The dipole moment μ_z of SnF₂ from density matrices under an energy cap

SnF₂ lies in the yz plane, with z pointing from Sn along the bisector of its two equal bonds. It has Sn–F = 1.96 Å and ∠FSnF = 96°. Ĥ is the Coulomb Hamiltonian of 8 electrons (32 more are frozen) in 8 orbitals: 3b₁² 2a₂² 6b₂² 9a₁² of Hartree–Fock (RHF) in def2-TZVP (whose core potential replaces a further 28 electrons, not counted in the labels), and the span of their 4 most occupied MP2 natural virtuals. Its rounded integrals define a finite-basis problem, not the continuum one. Energies are in mEh, with totals counted from E(RHF) = −412.405 Eh. The Fock levels are 3b₁ −597, 2a₂ −584, 6b₂ −577, 9a₁ −420, 7b₂ 227, 4b₁ 408, 10a₁ 563 and 3a₂ 1233. Percentages are uncertified weights of vectors in excitations i → a of the RHF determinant (only the largest are listed).

ψ is the lowest of 468 ¹A₁ states (in C₂v), and A is the dipole moment μ_z, Σqz over all charges q, about the centre of nuclear charge (in D). Operators are projected on these states. Enclose ⟨A⟩ in ψ by semidefinite programs over the 316 elements of the one- and two-electron density matrices, given the electron number N, the spin S and an upper bound U on the energy. Bounds are rounded outwards. Widths are taken from the printed bounds; other table entries, intermediate steps and diagnostics use unrounded values.

The one-electron matrix of A has the rounded eigenvalues −4.61, −4.55, −4.48, −4.08, −3.33, −0.4, 2.68, 3.81, and the frozen electrons add 16.66. Filling the unrounded ones from either end with 4 pairs gives A₋ = −18.8 ≤ A ≤ A₊ = 22.2. Shell by shell, RHF gives 16.664 (frozen electrons) − 2×4.403 (3b₁) − 2×4.514 (2a₂) − 2×4.482 (6b₂) + 2×2.952 (9a₁) ≈ −4.23. Every state has ⟨O†O⟩ ≥ 0 for O ~ aa (D), a†a† (Q) and a†a (G), and ⟨O†O + OO†⟩ ≥ 0 for aaa (T1) and a†aa (T2). For O ~ a†a that keep its spin and spatial symmetry, the eigenstate ψ also obeys 4 Brillouin equations ⟨[Ĥ, O]⟩ = 0 (B) and, being the lowest, stability, ⟨[O†, [Ĥ, O]]⟩ ≥ 0 (St). So ⟨A⟩ lies between the extremes of A over all density matrices that pass these tests and have ⟨Ĥ⟩ ≤ U; no gap is needed. With U = −49.91, from full CI, verified dual solutions give these intervals, whose widths are in units of 0.0607, the distance from RHF's −4.2289 to the uncertified true −4.1682:
conditions | largest block | seconds | energy ≥ | ⟨A⟩ | width
D and occupations ≤ 2 | 12 | 0.20 | −4531 | [−18.8, 16.0] | 570
DQ | 12 | 0.20 | −233 | [−7.9, 1.5] | 150
DQG | 16 | 0.42 | −56.7 | [−4.9, −3.5] | 23
DQG + B | 16 | 0.44 | −56.7 | [−4.32, −3.97] | 5.8
DQG + T1 + T2 | 128 | 9.3 | −50.02 | [−4.25, −4.08] | 2.8
DQG + T1 + T2 + B | 128 | 10 | −50.02 | [−4.187, −4.149] | 0.63

B removes 75% of the DQG width. It cannot raise the energy bound, since the relaxed set is closed under orbital rotations. T1 and T2 take the distance from that bound to U from 6.79 to 0.11, for which a square-root law predicts a width of 1.4×√(0.11/6.79) ≈ 0.18; it is 0.17. Keeping occupations between 0 and 2, DQG + B gives [−4.35, −3.87] without D, [−4.37, −3.83] without Q and [−5.6, 0.9] without G.

On states of this N and S, with the squares O†O sorted by O's spin, the DQG certificates read, with rounded multipliers, A + 4.9 ⪰ 0.0522(U − Ĥ) + squares, whose mean in ψ includes 53% from singlet G, 30% from triplet G and 7.4% from singlet D; and −3.5 − A ⪰ 0.0429(U − Ĥ) + squares, whose mean in ψ includes 54% from singlet G, 25% from triplet G and 12% from triplet D. DQG's extreme one-electron density matrices (uncertified) differ most in:
element | of A | at the minimum | in ψ | at the maximum
9a₁–10a₁ | 2.32 | −0.139 | −0.014 | 0.097
3b₁–4b₁ | 0.78 | 0.008 | 0.033 | 0.075
4b₁ | −0.55 | 0.023 | 0.019 | 0.031
9a₁ | 2.95 | 1.964 | 1.980 | 1.972
The minimum has |⟨[Ĥ, O]⟩| = 200 for the rotation of 9a₁ into 10a₁, and a violated doublet T2 condition, led by a†(7b₂) a(9a₁) a(10a₁). The maximum has |⟨[Ĥ, O]⟩| = 190 for the rotation of 9a₁ into 10a₁, and a violated doublet T2 condition, led by a†(9a₁) a(7b₂) a(9a₁).

Looser caps give these intervals, beside the extremes over genuine states under the same cap:
cap U | all ¹A₁ states (uncertified) | DQG | DQG + B | DQG + B + St
none | – | [−18.8, 22.2] | [−18.1, 22.2] | [−18.0, 14.1]
0 (RHF) | [−6.2, −2.6] | [−6.3, −2.4] | [−4.9, −3.2] | [−4.9, −3.2]
−48.4 (CISD) | [−4.48, −3.87] | [−5.0, −3.4] | [−4.34, −3.95] | [−4.34, −3.95]
−49.91 (full CI) | [−4.183, −4.154] | [−4.9, −3.5] | [−4.32, −3.97] | [−4.32, −3.97]

Under the RHF and CISD caps, DQG + B gives a narrower interval than perfect knowledge of which density matrices belong to states would. With no cap, B and St leave 78% of DQG's interval, and B alone 98%. The RHF value, −4.2289, is first excluded by DQG + T1 + T2 + B, and that proves that correlation in this space raises ⟨A⟩ by 0.041 to 0.080 D. ⟨A⟩ is negative, as DQG is the first to prove.